Bounds from closed walks for the Falicov–Kimball model on a chain with four-rings and five sites per cell at n = 1

Spin-½ electrons move on an infinite one-dimensional lattice with sites A, B, C, D and E in each cell. Each cell's bonds, with the far end's cell offset in brackets, are of four types:
  α: A–C, with t↑ = 1
  β: B–C, C–E, with t↑ = 1
  γ: B–E(1), with t↑ = 1
  δ: B–D, D–E, with t↑ = 0.5
Coordination numbers are 1 for A, 3 for B, C and E, and 2 for D.

  H = −Σ_bonds t↑ T↑_ij + Σ_sites U d_i,

with T↑_ij = c†_i↑ c_j↑ + h.c., n_i = n_i↑ + n_i↓ and d_i = n_i↑ n_i↓. Here U = 8. There is n = 1 electron per site, with any magnetization, and e is the ground-state energy per site. What do closed walks prove about e and ⟨d⟩?

Bounds are rounded outwards (lower ones down, upper ones up).

The Langer–Mattis bound. The lattice is bipartite, so averaging over particle–hole conjugation makes every ⟨n_iσ⟩ = ½. Then b_iσ = (2n_i,−σ − 1)c_iσ has {b, b†} = 1 and ⟨{c, b†}⟩ = 0, so c and b obey Pauli's principle as two orbitals would. Since d = (c†b + b†c)/4 + n_σ/2, H is quadratic in them apart from U/4 per site, and a level ε of the spin-up hopping matrix gives the block [[ε, 2], [2, 0]] for spin up, which takes all of U. Filling the negative levels gives
  e ≥ 2 − avg √(0.25ε² + 4),
where avg is the mean over that matrix's spectrum. Freezing the down spins on either sublattice, with equal probability, puts the up spins in a staggered potential ±4, so
  e ≤ 2 − avg √(0.25ε² + 4). The two expressions agree, so this is the exact energy.

At wave number k the levels solve ε⁵ − 4.5ε³ + (2.5 cos k)ε² + 1.5ε − 0.5 cos k = 0. Let w count the walks of j steps to each site, weighted by the product of their t. Then Σw², averaged over the start, is M_2j = avg ε^2j.
  From A, by j:
    1: 1 on C. Σw² = 1.
    2: 1 on A, B, E. Σw² = 3.
    3: 3 on C; 1 on B(−1), D, E(1). Σw² = 12.
    4: 4.5 on B, E; 3 on A; 1 on C(−1), C(1); 0.5 on D(−1), D(1). Σw² = 52.
    5: 12 on C; 5.75 on B(−1), E(1); 4.5 on D; 1.25 on E(−1), B(1); 1 on A(−1), A(1). Σw² = 235.5.
    6: 20 on B, E; 12 on A; 8 on C(−1), C(1); 3.5 on D(−1), D(1); 1.25 on B(−2), E(2). Σw² = 1099.625.
  From B (and likewise E), by j:
    1: 1 on C, E(1); 0.5 on D. Σw² = 2.25.
    2: 2.25 on B; 1.25 on E; 1 on A, C(1); 0.5 on D(1). Σw² = 8.875.
    3: 4.5 on C; 3.5 on E(1); 1.75 on D; 1.25 on B(−1), B(1); 1 on A(1). Σw² = 39.6875.
    4: 8.875 on B; 6.625 on E; 5.75 on C(1); 4.5 on A; 2.375 on D(1); 1.25 on C(−1), E(2); 0.625 on D(−1). Σw² = 185.125.
    5: 20 on C; 15.8125 on E(1); 8.1875 on B(−1), B(1); 7.75 on D; 5.75 on A(1); 1.5625 on E(−1); 1.25 on A(−1), C(2); 0.625 on D(2). Σw² = 883.1875.
  From C, by j:
    1: 1 on A, B, E. Σw² = 3.
    2: 3 on C; 1 on B(−1), D, E(1). Σw² = 12.
    3: 4.5 on B, E; 3 on A; 1 on C(−1), C(1); 0.5 on D(−1), D(1). Σw² = 52.
    4: 12 on C; 5.75 on B(−1), E(1); 4.5 on D; 1.25 on E(−1), B(1); 1 on A(−1), A(1). Σw² = 235.5.
    5: 20 on B, E; 12 on A; 8 on C(−1), C(1); 3.5 on D(−1), D(1); 1.25 on B(−2), E(2). Σw² = 1099.625.
    6: 52 on C; 29.75 on B(−1), E(1); 20 on D; 11 on E(−1), B(1); 8 on A(−1), A(1); 1.25 on C(−2), C(2); 0.625 on D(−2), D(2). Σw² ≈ 5248.0.
  From D, by j:
    1: 0.5 on B, E. Σw² = 0.5.
    2: 1 on C; 0.5 on B(−1), D, E(1). Σw² = 1.75.
    3: 1.75 on B, E; 1 on A; 0.5 on C(−1), C(1); 0.25 on D(−1), D(1). Σw² = 7.75.
    4: 4.5 on C; 2.375 on B(−1), E(1); 1.75 on D; 0.625 on E(−1), B(1); 0.5 on A(−1), A(1). Σw² = 35.875.
    5: 7.75 on B, E; 4.5 on A; 3.5 on C(−1), C(1); 1.5 on D(−1), D(1); 0.625 on B(−2), E(2). Σw² = 170.15625.
Carried on to j = 6, this gives M_2 = (1 + 2 × 2.25 + 3 + 0.5)/5 = 1.8, M_4 = (3 + 2 × 8.875 + 12 + 1.75)/5 = 6.9, M_6 = (12 + 2 × 39.6875 + 52 + 7.75)/5 = 30.225, M_8 = (52 + 2 × 185.125 + 235.5 + 35.875)/5 = 138.725, M_10 = 654.33125 and M_12 ≈ 3145.1. Numbers marked ≈ are rounded from exact fractions, which the later steps use.

In x = ε², the square root has negative even derivatives and positive odd ones. So Gauss's quadrature overestimates its mean, and Radau's, with an extra node at x = 0, underestimates it.
  One Gauss node, at M_2: e ≥ 2 − √(0.25 × 1.8 + 4) ≥ −0.1096.
  One Radau node, at M_4/M_2 = 23/6 with weight M_2²/M_4 = 54/115: 2 − (61/115) × 2 − (54/115)√(0.25 × 23/6 + 4) gives e ≤ −0.1064.
More nodes are zeros of the orthogonal polynomials P_(j+1) = εP_j − a_j P_(j−1), with a_j = 1.8, 61/30, 755/732, 43901/36844, ≈1.8544, ≈0.89926. An equation with ≈ has rounded coefficients, and the nodes solve the exact one. Each sum is of weight × square root, and its bound is certified from unrounded values.
  Gauss, to M_6: 244x² − 1187x + 453 = 0 at 0.41746 and 4.44730; 0.65692 × 2.02592 + 0.34308 × 2.26093 ≈ 2.10655, so e ≥ −0.1066.
  Radau, to M_8: 3624x² − 21948x + 23281 = 0 at 1.37118 and 4.68512; 0.37714 × 2.00000 + 0.33741 × 2.08394 + 0.28545 × 2.27404 ≈ 2.10655, so e ≤ −0.1065.
  Gauss, to M_10: x³ − 7.9107x² + 15.445x − 3.4428 ≈ 0 at 0.25518, 2.75076 and 4.90475; 0.56982 × 2.01589 + 0.21139 × 2.16511 + 0.21879 × 2.28609 ≈ 2.10655, so e ≥ −0.1066.
  Radau, to M_12: x³ − 8.8099x² + 20.891x − 9.2198 ≈ 0 at 0.56905, 3.23948 and 5.00141; 0.23631 × 2.00000 + 0.37509 × 2.03525 + 0.20262 × 2.19314 + 0.18598 × 2.29136 ≈ 2.10654, so e ≤ −0.1065.
Walks of 16, 24 or 32 steps give −0.10655 ≤ e ≤ −0.10654, in <0.1 s.

Anderson's bound instead spreads one cell of H − μN over equivalent terms of an operator h on the sites A0 B0 C0 D0 E0 E1, numbered from 1, and takes its lowest level over all particle numbers. Sites are named by position, so B1 is site B of cell 1. The best weights, at μ = 4, round to
  h = −T↑_13 − 1.49 T↑_23 − 0.51 T↑_35 − T↑_26 − 0.75 T↑_24 − 0.25 T↑_45 + 8 d_1 + 15.96 d_2 + 0.04 d_5 + 8 d_3 + 8 d_4 − 4 n_1 − 7.98 n_2 − 0.02 n_5 − 4 n_3 − 4 n_4.
With 0, 1, 2, … electrons the lowest levels are about 0.00, −8.71, −13.49, −17.40, −20.45, −20.539, −20.539, −20.539, −20.45, −17.40, −13.49, −8.71, 0.00. The proved minimum gives e ≥ [−20.53894 + 4 × 5]/5 ≥ −0.10779.
Below, U varies, and the best bounds' gap is relative to |upper bound|.
U | Langer–Mattis | cluster | upper bound | gap
2 | −0.28954 | −0.30573 | −0.28953 | last digit
4 | −0.18878 | −0.19473 | −0.18877 | last digit
8 | −0.10655 | −0.10779 | −0.10654 | last digit
16 | −0.05544 | −0.05562 | −0.05543 | last digit
32 | −0.02803 | −0.02805 | −0.02802 | last digit
The cluster is better in no row.

Thus, at U = 8, −0.10655 ≤ e ≤ −0.10654. The lower bound comes from walks of 32 steps, by a separate certificate that is not shown. Since e is concave in U with slope ⟨d⟩, the chord to U = 16 gives ⟨d⟩ ≥ (−0.05544 + 0.10654)/8 ≥ 0.006, and that to U = 4 gives ⟨d⟩ ≤ (−0.10654 + 0.18878)/4 ≤ 0.021. Uncertified, the exact formula's slope is 0.012, and a matrix-product state with about the energy of the upper bound has 0.012.